Stretching zero-point energy of fluoroacetylene

Consider the 3 bonds of fluoroacetylene (SMILES C#CF), leaving out all other motion: 1 is C–F (1.278 Å, a = 2.13 Å⁻¹); 2 is C–C (1.192 Å, a = 1.91 Å⁻¹); 3 is C–H (1.060 Å, a = 1.88 Å⁻¹). With Δrᵢ a bond's extension and aᵢ its Morse parameter, let xᵢ = aᵢΔrᵢ ∈ ℝ, pᵢ = −i∂/∂xᵢ and yᵢ = 1 − exp(−xᵢ). Wilson's kinetic matrix and B3LYP/def2-TZVPP force constants, rounded and without couplings under 0.4%, give symmetric matrices g and f. In cm⁻¹, H = p·gp + y·fy, with

p·gp = 10.4p₁² + 10.25p₂² + 64.08p₃² − 11.43p₁p₂ − 10.09p₂p₃,
y·fy = 48140y₁² + 122400y₂² + 46260y₃² + 3996y₁y₂ − 605.6y₁y₃ − 1378y₂y₃.

Bound its lowest eigenvalue E. All claims are about this model, not about experiment.

Bounds, including any figure marked "at least", are rounded outwards (lower ones down, upper ones up); within lower bounds, ε and d·η/2 are rounded up, and the bonds' energies down, while the full N is shrunk slightly. The percentages below come from the printed numbers.

Uncoupled, each bond would be a Morse oscillator with energy √(gᵢᵢfᵢᵢ) − gᵢᵢ/4, in all 704.970 + 1117.527 + 1705.706 = 3528.203. Since |2gᵢⱼpᵢpⱼ| ≤ ε(gᵢᵢpᵢ² + gⱼⱼpⱼ²) for ε = |gᵢⱼ|/√(gᵢᵢgⱼⱼ), and likewise for f, paying for the cross terms leaves the shares (0.446, 0.249, 0.803) of the gᵢᵢ and (0.966, 0.963, 0.983) of the fᵢᵢ. So E ≥ 463.27 + 547.84 + 1516.8 = 2527.91, and with one quantum in bond 1 the next level is at least 3447.51.

Completing a square with any vector field F(x) gives p·gp ≥ div F − F·g⁻¹F. Take F = N(y − η) for a matrix N with diagonal d, so that div F = Σdᵢ(1 − yᵢ), and put η = f⁻¹d/2. What remains is a quadratic form, and

E ≥ tr N − d·η/2 whenever f − Nᵀg⁻¹N ⪰ 0.

For N = diag(405.2, 665.6, 1536.6) that matrix has the pivots 25000, 40200, 0.720, and E ≥ 2607.4 − 14.58. The choice N = √(gf) makes the matrix vanish. Its trace is half the sum of the harmonic frequencies 1086.0, 2325.1, 3497.1, which before their rounding is at least 3454.07. It has d = (656.61, 1080.86, 1716.61) and η = (0.00675, 0.00441, 0.0187), whose unrounded values give d·η/2 ≤ 20.63. A rounded version that passes the test exactly is N = [656.6, −392.57, −13.9; −147.03, 1080.85, −86.06; −27.31, −240.35, 1716.59], which gives 3433.42.

From above, take the product of exp(−bᵢ(1 − mᵢ)xᵢ + bᵢyᵢ), with b = (68.04, 109.3, 26.87) and means ⟨y⟩ = m = (0.00728, 0.00456, 0.0187). Its energy is 1753.66 (kinetic) + 1753.27 (variances) + 21.21 (m·fm). Ritz's method multiplies it by polynomials in y. Each distance below is to the best opposite bound, 3433.44 or 3433.70, relative to the anharmonic correction 20.63.

method | bound | distance | time
N diagonal | ≥ 2592.82 | 4080% | 20 ms
N on bonds that meet (7 entries) | ≥ 3421.5 | 59% | 20 ms
N full (9 entries) | ≥ 3433.44 | 1.3% | 3 ms
degree 0 (1 function) | ≤ 3528.2 | 459% | 20 ms
degree 2 (10 functions) | ≤ 3439.8 | 31% | 20 ms
degree 4 (35 functions) | ≤ 3434.16 | 3.5% | 20 ms
degree 6 (84 functions) | ≤ 3433.74 | 1.5% | 30 ms
degree 8 (165 functions) | ≤ 3433.70 | 1.3% | 30 ms

Temple's inequality, with the variance 39.35 at degree 8 and the next level's bound 3447.51, gives E ≥ 3430.8. That is no better than the full N. So 3433.44 ≤ E ≤ 3433.70 for fluoroacetylene, and the uncoupled value is too high by at least 94.

Forcing some entries of N to zero, and maximizing its trace again, shows what the 3 kinds of pair with the largest |NᵢⱼNⱼᵢ| are worth; the loss is the fall in the lower bound. Couplings are relative to the geometric mean of the diagonal, and the correlation of the y's is the Ritz state's.

pairs | bonds | in g | in f | correlation | loss
(1,2) | C–F, C–C | −0.554 | 0.026 | −0.309 | 500
(2,3) | C–C, C–H | −0.197 | −0.009 | −0.096 | 250
(1,3) | C–F, C–H | 0 | −0.006 | −0.012 | 12

For other masses, recalculate the full N, and the Ritz value at degree 8 with b and m adapted to the new g. A deuteron on bond 3 makes g₃₃ = 34.54 and 2972.81 ≤ E ≤ 2973.09.

Gaps and ratios use the printed bounds unless stated. Intermediate decimals and uncertified values are each rounded from full precision. The final lower bound is that of the full N, kept to eight decimals. The rounded N that is printed proves less.